Ground-state phase diagram of the hard-core lattice gas on the honeycomb bilayer

The infinite honeycomb bilayer consists of the integer points (x, y, z) with z = 0 or 1 and x − y not divisible by 3, with metric R² = x² + xy + y² + z². Each site has an occupation n = 0 or 1, and H = Σ V nᵢnⱼ − Σ μ nᵢ, counting each pair once, with couplings labelled by symmetry class. No two particles may form a pair of class 1 or 1′.

class | R² | example | pairs per site
1 | 1 | (1,0,0) to (0,1,0), Δz = 0 | 3/2
1′ | 1 | (1,0,0) to (1,0,1), Δz = ±1 | 1/2
2 | 2 | (0,1,0) to (1,0,1) | 3/2
3 | 3 | (2,0,0) to (0,1,0) | 3

Bound the ground-state energy per site, E₀, for all real V₂, V₃ and μ.

With spatial averages θ = ⟨n⟩ and P = ⟨nᵢnⱼ⟩, the energy per site is E = −μθ + (3/2)V₂P₂ + 3V₃P₃. An inequality that holds in every state of a small cluster can be averaged over all the cluster's symmetry images. That makes it a linear constraint on these moments in any configuration, periodic or not. Below, a, b, c, … are the values on a cluster's sites, in order, and brackets give the classes of their pairs.

On the pair a (2,0,0), b (0,1,0) [in class 3], L₁ = ⟨b(1−a)⟩ = θ − P₃ ≥ 0.
On the triangle a (2,0,0), b (0,1,0), c (1,0,1) [ac, bc in class 2; ab in 3], the integer N = a+b−c has ⟨N⟩ = θ and ⟨N²⟩ = 3θ − 4P₂ + 2P₃, so N(N−1) ≥ 0 gives L₂ = θ − 2P₂ + P₃ ≥ 0.
On the tetrahedron a (1,−1,0), b (2,0,0), c (0,1,0), d (1,0,1) [ad, bd, cd in 2; ab, ac, bc in 3], N = a+b+c−d has ⟨N⟩ = 2θ and ⟨N²⟩ = 4θ − 6P₂ + 6P₃, so N(N−1) ≥ 0 gives L₃ = θ − 3P₂ + 3P₃ ≥ 0.
On the square a (1,0,0), b (0,1,0), c (1,0,1), d (0,1,1) [ab, ac, bd, cd excluded; ad, bc in 2], N = a+b+c+d has ⟨N⟩ = 4θ and ⟨N²⟩ = 4θ + 4P₂, so (N−1)(N−2) ≥ 0 gives L₄ = 1 − 4θ + 2P₂ ≥ 0.
On the centred triangle a (1,−1,0), b (1,0,0), c (2,0,0), d (0,1,0) [ab, bc, bd excluded; ac, ad, cd in 3], N = a+b+c+d has ⟨N⟩ = 4θ and ⟨N²⟩ = 4θ + 6P₃, so (N−1)(N−2) ≥ 0 gives L₅ = 1 − 4θ + 3P₃ ≥ 0.
On a (1,−1,0), b (1,0,0), c (2,0,0), d (0,1,0), e (1,0,1) [ab, bc, bd, be excluded; ae, ce, de in 2; ac, ad, cd in 3], N = a+b+c+d−e has ⟨N⟩ = 3θ and ⟨N²⟩ = 5θ − 6P₂ + 6P₃, so (N−1)(N−2) ≥ 0 gives L₆ = 1 − 2θ − 3P₂ + 3P₃ ≥ 0.
On the sites of L₆, N = a+b+c+d+e has ⟨N⟩ = 5θ and ⟨N²⟩ = 5θ + 6P₂ + 6P₃, so (N−1)(N−2) ≥ 0 gives L₇ = 1 − 5θ + 3P₂ + 3P₃ ≥ 0.
On a (1,0,0), b (2,0,0), c (0,1,0), d (2,1,0), e (0,2,0), f (1,2,0), g (1,0,1), k (2,0,1), l (0,1,1), m (2,1,1), o (0,2,1), p (1,2,1), add these lines, whose means follow the arrows:
  −(a + b + c + d + e + f + g + k + l + m + o + p) → −12θ
  ak + al + bg + bm + cg + co + dk + dp + el + ep + fm + fo → 12P₂
  ad + ae + bc + bf + cf + de + gm + go + kl + kp + lp + mo → 12P₃
Over 199 allowed states the least sum is −2, so L₈ = 1 − 6θ + 6P₂ + 6P₃ ≥ 0.
On a (2,−2,0), b (0,−1,0), c (1,−1,0), d (3,−1,0), e (−1,0,0), f (1,0,0), g (2,0,0), k (−1,1,0), l (0,1,0), m (2,1,0), o (0,2,0), p (2,−2,1), r (0,−1,1), s (1,−1,1), t (3,−1,1), u (−1,0,1), v (1,0,1), w (2,0,1), β (−1,1,1), γ (0,1,1), ζ (2,1,1), η (0,2,1), add:
  −2(d + m + t + ζ) − 4(b + k + r + β) − 6(c + e + g + l + s + u + w + γ) − 8(f + v) → −88θ
  2(bs + bu + cr + dw + er + eβ + fw + gt + gv + gζ + ku + kγ + lβ + mw) + as + cp + cv + fs + fγ + lv + lη + oγ → 36P₂
  2(ab + bf + ce + df + dm + el + fk + fm + ko + pr + rv + su + tv + tζ + uγ + vβ + vζ + βη) + af + cg + fo + gl + pv + sw + vη + wγ − 2(ad + mo + pt + ζη) → 36P₃
  2(cu + es + eγ + lu) + cw + gs + gγ + lw − (av + fp + fη + ov) − 2(at + dp + mη + oζ) → 0, in a further class 4, with R² = 4
  2(ef + uv) − (ag + go + pw + wη) → 0, in a further class 4′, with R² = 4
  2(ev + fu) − (aw + gp + gη + ow) → 0, in a further class 5, with R² = 5
Over 18,467 allowed states the least sum is −20, so L₉ = 5 − 22θ + 9P₂ + 9P₃ ≥ 0.

These, with the obvious P₂ ≥ 0 and P₃ ≥ 0, enclose a polytope with 11 vertices. As E is linear, its least value at a vertex bounds E₀ from below.

vertex | k with Lₖ = 0 | θ | P₂ | P₃ | E
I | 1, 2, 4, 6 | 1/2 | 1/2 | 1/2 | (3V₂ + 6V₃ − 2μ)/4
II | 1, 4 | 1/4 | 0 | 1/4 | (3V₃ − μ)/4
III | 1, 2, 3 | 0 | 0 | 0 | 0
IV | 4, 7, 8 | 1/4 | 0 | 1/12 | (V₃ − μ)/4
V | 8 | 1/6 | 0 | 0 | −μ/6
VI | 3, 5, 7, 8 | 1/4 | 1/12 | 0 | (V₂ − 2μ)/8
VII | 2, 3, 5, 6 | 1/3 | 2/9 | 1/9 | (V₂ + V₃ − μ)/3
VIII | 4, 5, 6 | 3/8 | 1/4 | 1/6 | (3V₂ + 4V₃ − 3μ)/8
IX | 4, 5, 9 | 5/16 | 1/8 | 1/12 | (3V₂ + 4V₃ − 5μ)/16
X | 5, 7, 9 | 2/7 | 2/21 | 1/21 | (V₂ + V₃ − 2μ)/7
XI | 4, 7, 9 | 2/7 | 1/14 | 1/14 | (3V₂ + 6V₃ − 8μ)/28

Periodic structures realize these:
I: particles only where x − y + z ≡ 2 mod 3 (4-site cell).
II: particles only where x − y + z ≡ 1 mod 3 (4-site cell).
III: the empty lattice.
IV: particles only where x − y + 3z ≡ 2 mod 6 (8-site cell).
V: particles only at (0,1,0), (2,0,1), with periods (3,0,0), (0,3,0) (12-site cell).
VI: particles only at (0,1,0), (2,1,0), (2,0,1), (0,2,1), with periods (2,2,0), (−2,4,0) (16-site cell).
VII: particles only at (0,−1,0), (2,0,0), (0,1,0), (1,3,0), (−1,0,1), (1,0,1), (0,2,1), (0,4,1), with periods (3,−3,0), (3,3,0) (24-site cell).
VIII: particles only where 2x − 5y + 6z ≡ 1, 2, 5, 13, 16, 17 mod 24 (32-site cell).
IX: particles only at (1,−1,0), (−1,0,0), (4,0,0), (0,1,0), (2,1,0), (1,3,0), (0,−2,1), (−2,0,1), (1,0,1), (1,2,1), with periods (−2,4,0), (5,2,0) (32-site cell).

No structure was found for X or XI, so the bounds do not meet everywhere. At μ = 93, V₂ = 28, V₃ = 12, for example, XI and IX give −21 ≤ E₀ ≤ −333/16, a gap of 0.90% of the range of the realized vertices' energies, −333/16 to 0. A structure found away from the vertices narrows this gap. A realized vertex is a ground state wherever no adjacent vertex (in brackets) is lower, for example:
III: 3V₂ + 6V₃ ≥ 2μ (I), 3V₃ ≥ μ (II), μ ≤ 0 (V), V₂ ≥ 2μ (VI), V₂ + V₃ ≥ μ (VII).
IV: V₃ ≥ 0 (II), μ ≥ 3V₃ (V), V₂ ≥ 2V₃ (VI), 3V₂ ≥ V₃ + μ (XI).
V: μ ≥ 0 (III), 3V₃ ≥ μ (IV), 3V₂ ≥ 2μ (VI).
VI: 2μ ≥ V₂ (III), 2V₃ ≥ V₂ (IV), 2μ ≥ 3V₂ (V), 5V₂ + 8V₃ ≥ 2μ (VII), V₂ + 8V₃ ≥ 2μ (X).
VII: 5V₂ + 14V₃ ≥ 2μ (I), μ ≥ V₂ + V₃ (III), 2μ ≥ 5V₂ + 8V₃ (VI), V₂ + 4V₃ ≥ μ (VIII).
VIII: 3V₂ + 8V₃ ≥ μ (I), μ ≥ V₂ + 4V₃ (VII), μ ≥ 3V₂ + 4V₃ (IX).
IX: 3V₂ + 4V₃ ≥ μ (VIII), 3μ ≥ 5V₂ + 12V₃ (X), 3μ ≥ 9V₂ + 4V₃ (XI).

The last table starts from the box in which each moment has its own range, and admits the Lₖ by cluster size. It counts the region's vertices and those that a structure realizes. The searches whose results were kept took 0.8 s.

inequalities | vertices | realized | relative volume
none | 8 | 1 | 126
up to 2 sites | 6 | 1 | 62.9
up to 3 sites | 5 | 1 | 31.5
up to 4 sites | 7 | 5 | 1.02
up to 5 sites | 9 | 7 | 1.01
up to 12 sites | 9 | 8 | 1.0001
up to 22 sites | 11 | 9 | 1.0000